Bottom of the lowest band, from local energies, in a tetragonal lattice with space group P4/nmm

A particle in the infinite continuum has H = −∇² + V, where

V = C₁ + C₂
C₁ = cos z
C₂ = sin x sin 2z + sin y sin 2z

The coordinates are the phases bᵢ·r of the cell's reciprocal basis, so ∇² = ∂x² + ∂y² + 0.75∂z², with energies in units of ħ²b₁²/2m. Reciprocal vectors G = (h, j, l) have integer entries, and |G|² = h² + j² + 0.75l². Bound the least energy E₀, which is measured from V's mean.

Bounds are rounded outwards (lower ones down, upper ones up). Percentages come from the printed numbers.

Term by term V ≥ −(1×1 + 1×2) = −3, and subdividing the cell proves V ≥ v = −2.74. To improve on E₀ ≥ −2.74, write H = (∇ + ∇S)†·(∇ + ∇S) + ε, with S real and periodic. Here ε = V + ∇²S − |∇S|² is the local energy of exp(−S). The first term is nonnegative and annihilates exp(−S), so min ε ≤ E₀ ≤ max ε (Barta).

Build S from C₁ and C₂. Each symmetrized wave C below has −∇²C = tC, so its coefficient in ∇Cᵢ·∇Cⱼ is that in CᵢCⱼ times (tᵢ + tⱼ − t)/2.

wave | t | size at most
C₁ | 0.75 | 1
C₂ | 4 | 2
C₃ = sin x sin z + sin y sin z | 1.75 | 2
C₄ = sin x sin y | 2 | 1
C₅ = cos 2z | 3 | 1
C₆ = cos 2x + cos 2y | 4 | 2
C₇ = sin x sin 3z + sin y sin 3z | 7.75 | 2
C₈ = cos 4z | 12 | 1
C₉ = sin x sin y cos 4z | 14 | 1
C₁₀ = cos 2x cos 4z + cos 2y cos 4z | 16 | 2

C₁² = 1/2 + (1/2) C₅, so |∇C₁|² = 3/8 − (3/8) C₅
C₁C₂ = (1/2) C₃ + (1/2) C₇, so ∇C₁·∇C₂ = (3/4) C₃ − (3/4) C₇
C₂² = 1/2 + C₄ − (1/4) C₆ − (1/2) C₈ − C₉ + (1/4) C₁₀, so |∇C₂|² = 2 + 3 C₄ − (1/2) C₆ + C₈ + 3 C₉ − C₁₀

For S = s₁C₁ + s₂C₂, ε has mean −0.375 s₁² − 2 s₂², and its terms include C₁ times 1 − 0.75 s₁ and C₂ times 1 − 4 s₂.

The coefficients 4/3 and 0.25 would make ∇²S cancel V. Tuned for a term-by-term estimate, S = 0.25 C₂ gives
ε = −0.125 + C₁ − 0.1875 C₄ + 0.03125 C₆ − 0.0625 C₈ − 0.1875 C₉ + 0.0625 C₁₀.
The waves add up to at most 1.6250 in size, so E₀ ≥ −1.750.

Tuned for the true minimum, S = 0.36 C₁ + 0.19 C₂ gives
ε = −0.1208 + 0.73 C₁ + 0.24 C₂ − 0.1026 C₃ − 0.1083 C₄ + 0.0486 C₅ + 0.01805 C₆ + 0.1026 C₇ − 0.0361 C₈ − 0.1083 C₉ + 0.0361 C₁₀.
At (π/2, π/2, π), ε ≈ −1.163, and subdivision proves −1.203 ≤ ε ≤ 1.05 everywhere.

Since min ε is concave in S, it can be maximized numerically, and then proved by subdivision. The listed waves join S in order of their terms' sizes in the last ε above. The shortfall is measured from the upper end of −0.59857 ≤ E₀ ≤ −0.59856, which Ritz's method and a Schur complement give in 702 fully symmetric functions (the ground state is positive, so it has that symmetry).

waves in S | rounded coefficients of C₁, C₂ | E₀ ≥ | relative shortfall | time
C₁ and C₂ | 0.36, 0.18 | −1.200 | 100% | 73 ms
+ C₃, C₇ | 0.85, 0.16 | −0.965 | 61% | 82 ms
+ C₄, C₉, C₁₀ | 0.65, 0.22 | −0.743 | 24% | 2.1 s
+ C₅, C₆, C₈ | 0.89, 0.18 | −0.702 | 17% | 0.7 s
+ 10 more from the previous row's ε | 0.97, 0.18 | −0.629 | 5.1% | 1.3 s
+ 20 more from the previous row's ε | 1.1, 0.19 | −0.6038 | 0.88% | 2.3 s

Add one wave to C₁ and C₂ and optimize again, for six of the eight others. C₃ with a rounded coefficient of −0.15 gives E₀ ≥ −1.018 (removing 30% of the shortfall), C₄ with −0.12 gives −0.964 (39%), C₇ with 0.016 gives −1.148 (8.6%), C₉ with −0.016 gives −1.078 (20%) and C₁₀ with 0.0077 gives −1.080 (20%). C₅ removes little or nothing.

Second-order perturbation theory gives −1²×(1/2)/0.75 − 1²×(1/2)/4 ≈ −0.7917, which is provably too low, by about 32% of |E₀|.